Local-energy lower bounds in the S sector of charges −1, −1, +1 with masses 6, 1, 2

Particles 1, 2 and 3 have charges −1, −1, +1 and masses 6, 1, 2, and move in continuous space. With ħ = 1,
H = p₁²/12 + p₂²/2 + p₃²/4 − 1/r₁ − 1/r₂ + 1/r₁₂,
where r₁ and r₂ are measured from particle 3 and p₃ = −p₁ − p₂.
The S sector has L = 0 and even parity. Its continuum starts at E∞ = −0.75, the 1s energy of the pair (1, 3), whose reduced mass is 1.5. Bound the bottom E₁ of its spectrum from below without knowing any higher level, with gaps relative to |E∞|.

Bounds are rounded outwards (lower ones down, upper ones up). Gaps come from the printed numbers, as does the final percentage, which is rounded up.

Barta's inequality. Take φ = exp(−S), which needn't be normalizable. Writing ψ = φf gives ⟨H⟩ = ∫ |φ|² Σᵢ|∇ᵢf|²/(2mᵢ) + ⟨Hφ/φ⟩, so E₁ is at least the infimum of the local energy Hφ/φ = V + Σᵢ(ΔᵢS − |∇ᵢS|²)/(2mᵢ). The poles of the potential V cancel if S's slope in each distance is exactly that pair's reduced mass times its attraction, here 1.5 × 1, (2/3) × 1 and −(6/7) × 1. That gives S₀ = 1.5r₁ + (2/3)r₂ − (6/7)r₁₂ and, with θᵢ the angle at particle i,
Hφ/φ = −127/84 + (3/14) cos θ₁ + (4/7) cos θ₂ − 0.5 cos θ₃.
This is least on a straight line, since a stationary triangle would need all three cosines' coefficients to share a strict sign. With particle 1, 2 or 3 in the middle it is −139/84, −199/84 or −19/84, so E₁ ≥ −199/84. Dropping the repulsion and p₃² gives −3.5, which is worse. From above, 126 Hylleraas terms reach only −0.74993861, so the bound is E₁ ≤ E∞ ≤ −0.75000000.

Cubic corrections. Take S = S₀ + P/(ℓ² + r₁² + r₂²) with ℓ = 2, where the cubic P leaves those slopes unchanged wherever two particles meet. Hφ/φ is concave in P, so the best P solves a convex problem. Its terms were dropped one at a time, always the one least missed on a sample of triangles. The table admits them in the reverse order, and gives the best bound so far:
term added | E₁ ≥ | gap/|E∞|
r₁₂² | −199/84 | 2.2
r₁(r₂² − r₁₂²) | −1.77 | 1.4
r₂³ | −1.647 | 1.2
r₂(r₁² − r₁₂²) | −1.572 | 1.1
r₁³ | −1.522 | 1.0
r₁₂³ | −1.491 | 0.99
[r₁r₂(r₁ + r₂ − r₁₂) + r₁₂(r₁² + r₂²)/2] | −1.195 | 0.59
r₁₂(r₁² − r₂²) | −1.171 | 0.56
r₁² | −1.13 | 0.51
r₂² | −1.122 | 0.50
With all the terms, ℓ = 0.7 gives −1.251, ℓ = 5 gives −1.258 and ℓ = 10 gives −1.644.

Certificates. Clearing denominators turns Hφ/φ − E into a polynomial of degree 11, and its Bernstein coefficients are checked to be nonnegative on boxes of size and shape that cover all triangles, however large. With P's coefficients rounded, which can cost a little,
P = 0.74r₁₂² − 0.5r₁(r₂² − r₁₂²) proves E₁ ≥ −1.77;
P = 1.41r₁₂² − 1.02r₁³ − 0.861r₂³ − 0.812r₁₂³ − 1.16r₁(r₂² − r₁₂²) − 1.14r₂(r₁² − r₁₂²) + 1.26[r₁r₂(r₁ + r₂ − r₁₂) + r₁₂(r₁² + r₂²)/2] proves E₁ ≥ −1.196;
P = 1.22r₁² + 1.35r₁₂² − 0.934r₁³ − 0.859r₂³ − 0.711r₁₂³ − 1.18r₁(r₂² − r₁₂²) − 0.938r₂(r₁² − r₁₂²) − 0.372r₁₂(r₁² − r₂²) + 1.18[r₁r₂(r₁ + r₂ − r₁₂) + r₁₂(r₁² + r₂²)/2] proves E₁ ≥ −1.14. On a few triangles, the local energy of S₀ compares as follows with that for the last P, whose three parts use the unrounded slopes:
r₁, r₂, r₁₂ | Hφ/φ for S₀ | S's three slopes | V | terms linear in S | quadratic term | Hφ/φ
0.7, 3.5, 4.2 | −0.23 | 1.65, 0.127, 0.172 | −1.48 | 1.59 | −0.90 | −0.79
1.4, 0.7, 0.7 | −2.37 | 1.23, 0.541, −0.265 | −0.71 | 1.25 | −1.19 | −0.65
1.4, 2.1, 2.8 | −0.74 | 1.31, 0.205, 0.331 | −0.83 | 0.47 | −0.75 | −1.11
1.4, 7, 7 | −0.98 | 1.45, −0.141, 0.333 | −0.71 | 0.62 | −0.74 | −0.83
2.1, 2.8, 3.5 | −0.93 | 1.05, 0.0822, 0.412 | −0.55 | 0.17 | −0.54 | −0.92
2.8, 3.5, 0.7 | −1.65 | 1.36, −0.0104, −0.359 | 0.7857 | −0.0004 | −0.7668 | 0.0185
3.5, 1.4, 2.8 | −1.82 | 0.473, 0.643, 0.246 | −0.64 | 0.78 | −0.49 | −0.35
4.2, 5.6, 7 | −0.93 | 0.862, 0.0937, 0.342 | −0.27 | 0.02 | −0.38 | −0.63

What holds the cubic bound down at ℓ = 2. The dual optimum (uncertified) is a distribution over the triangles where Hφ/φ is least. Each row merges nearby triangles and shows the heaviest:
weight | r₁, r₂, r₁₂
49% | 1.36, 2.36, 3.17
18% | infinitely large, as 1.00 : 1.00 : ≈ 0 (flat)
15% | ≈ 0, 2.10, 2.10 (flat)
12% | 0.626, 0.626, ≈ 0 (flat)
5% | infinitely large, as 1.00 : ≈ 0 : 1.00 (flat)
1% | 1.42, ≈ 0, 1.42 (flat)
< 1% | all others

Higher degrees. Take S = S₀ + P/(ℓ² + r₁² + r₂²)ⁿ, with P of degree 2n + 1 and ℓ from a coarse scan:
n | coefficients | ℓ | E₁ ≥ | gap/|E∞| | seconds
1 | 10 | 2 | −1.122 | 0.50 | 0.7
2 | 40 | 2 | −0.75674 | 0.0090 | 7
3 | 98 | 2 | −0.75000752 | 1.0e-5 | 70
At n = 3 the search stopped at its tolerance, 1e-5 of the energy.
So −0.75000752 ≤ E₁ ≤ −0.75000000. That doesn't decide whether particle 2 binds, but any binding is under 0.0011% of |E∞|.